Temple's bound for LiH₁₂¹⁴⁺ as a centred truncated tetrahedron

Nucleus 1 (charge 3) is at the origin; nuclei 2–13 (charge 1) are 2 from the origin along the permutations of (3,1,1) with an even number of signs changed. They are held fixed. An electron in ℝ³, at distances r₁, …, r₁₃ from them, has H = −½Δ − 3/r₁ − 1/r₂ − … − 1/r₁₃ in atomic units. We enclose its ground energy E from a trial function's mean ⟨H⟩ and variance σ².

Bounds are rounded outwards (lower ones down, upper ones up), and gaps come from the printed numbers. Each basis's ⟨H⟩ and Eckart's numerator are rounded up, and ρ and Eckart's denominator down.

The point group Td makes the sites within {2–13} equivalent. The distances, which the sums use unrounded, are
site | to 1 | to 2–13 | others' charge/distance, summed | ⟨H⟩ in its 1s orbital
1 | – | 2 (×12) | 6.00 | −10.5
2 | 2 | 1.71 (×3), 2.95 (×4), 3.41 (×2), 3.81 (×2) | 5.72 | −5.97

The ground state has no node, so the group leaves it unchanged, and all trial functions below are invariant too. If ρ is at most the next level of that symmetry, then ⟨(H−E)(H−ρ)⟩ ≥ 0, so E ≥ ⟨H⟩ − σ²/(ρ − ⟨H⟩) once ⟨H⟩ < ρ. Birman–Schwinger with N Sturmian shells on each of the 13 sites and a bounded tail certifies these floors under the first three such levels:
N | lowest | second | third | time
2 | −24.6 | −16.1 | −15.2 | 30 ms
4 | −14.6 | −8.52 | −7.55 | 30 ms
6 | −11.7 | −7.43 | −5.90 | 40 ms
8 | −11.0 | −7.12 | −5.31 | 80 ms
12 | −10.7 | −7.00 | −5.06 | 0.4 s
19 | −10.54 | −6.956 | −4.992 | 6.4 s
So take ρ = −6.96.

As a first trial function u, add up
2e^(−0.8r₁²) + 10e^(−4r₁²) + 8e^(−25r₁²).
With T = −½Δ and V = T − H, normalized u has ⟨T⟩ = 4.67, ⟨V⟩ = 15.12, ‖Tu‖² = 77.6, 2⟨Tu,Vu⟩ = 250.8 and ⟨V²⟩ = 302.8. So ⟨H⟩ is in [−10.45, −10.44] and σ² = ‖Hu‖² − ⟨H⟩² ≈ 77.6 − 250.8 + 302.8 − 109.0, from unrounded integrals, is at most 20.6, which gives E ≥ −10.45 − 20.6/3.48 ≥ −16.4.

Now give each site Gaussians with exponents 0.2×2.5ʲ, j = 0–31 for s, 1–10 for p, 1–6 for d and 2–4 for f, and keep their combinations of that symmetry; the interval integrals take 62 s. Temple uses the Ritz vector, and Lehmann's bound is Temple's maximized over the basis, which grows in j or in angular momentum, whichever gives the smaller σ². The split is the percentage of σ² within 0.04 of a site, from 0.04 to 0.4, and beyond 0.4 (uncertified).
basis | size | ⟨H⟩ | σ² ≤ | split | Temple | Lehmann | its gap/(−E)
s, j≤3 | 8 | −10.06 | 20.2 | 38/54/8 | −16.6 | −11.1 | 9.9%
s, j≤6 | 14 | −10.486 | 15.2 | 87/13/<1 | −14.80 | −10.86 | 3.6%
s, j≤10 | 22 | −10.499 | 3.06 | 99/1/<1 | −11.37 | −10.72 | 2.1%
s, j≤15 | 32 | −10.5000 | 0.324 | 99/<1/1 | −10.592 | −10.570 | 0.67%
s, j≤20 | 42 | −10.50003 | 0.0358 | 91/1/8 | −10.5102 | −10.5100 | 0.095%
s, j≤25 | 52 | −10.50003 | 0.00666 | 50/6/44 | −10.5020 | −10.5017 | 0.016%
s, j≤31 | 64 | −10.500031 | 0.00357 | 7/11/82 | −10.50104 | −10.50080 | 0.0073%
sp, j≤31 | 84 | −10.500229 | 0.00219 | 15/9/76 | −10.50085 | −10.50073 | 0.0048%
spd, j≤31 | 102 | −10.500323 | 0.00118 | 24/12/64 | −10.50066 | −10.50059 | 0.0025%
spdf, j≤31 | 117 | −10.500360 | 0.000420 | 53/11/36 | −10.50048 | −10.50048 | 0.0011%
In the last row Temple's bound is 0.000420/3.54 ≈ 0.00012 under ⟨H⟩, and beats the Sturmian floor −10.54.

Raising the top exponent from 1907 to 186265 divides σ² by 9.4 and lifts Temple's bound by 0.78, while the unrounded ⟨H⟩ moves by 6×10⁻⁵. A missing cusp costs variance in proportion to (charge × ψ)² at the site. The best ψ has |ψ| = 2.9 at {1} and |ψ| = 0.011 at {2–13}, which, counting every site, predicts shares of 100% and <1%; within 0.04 of the sites, the row s, j≤10 has 100% and <1%. In the row s, j≤6, Lehmann's vector cuts Temple's error, measured from −10.500360, 12-fold although only 22% of it is the wanted state; 78% is the last row's second Ritz state, at −6.94.

Leaving out some of the 117 functions moves the two unrounded bounds as follows:
left out | ⟨H⟩ rises by | Lehmann falls by
j>10 | 6.1×10⁻⁵ | 0.097
exponents up to 0.5 | 6.4×10⁻⁵ | 7.1×10⁻⁵
p | 2.7×10⁻⁵ | 7.9×10⁻⁵
d | 5.1×10⁻⁶ | 1.8×10⁻⁵
f | 3.6×10⁻⁵ | 0.00012
those on {1} | 1.5 | 0.34
those on {2–13} | 0.00021 | 0.00024

The second level's floor from N = 2, −16.1, is under E itself and can't serve as ρ. With ρ = −8.52 from N = 4, Temple's last gap would be 0.00021 in place of 0.00012. Lehmann's method with two levels under ρ = −5 gives E ≥ −10.50044. Its floor for the second level of this symmetry, with the second Ritz value, puts that level in [−6.94346, −6.94327], which is [3.55690, 3.55717] above E. By Eckart's inequality, at most (⟨H⟩ − E)/(ρ − E) ≤ 8.0×10⁻⁵/3.54 ≤ 2.3×10⁻⁵ of the last Ritz vector's squared norm lies outside the true state. Altogether −10.50044 ≤ E ≤ −10.50036.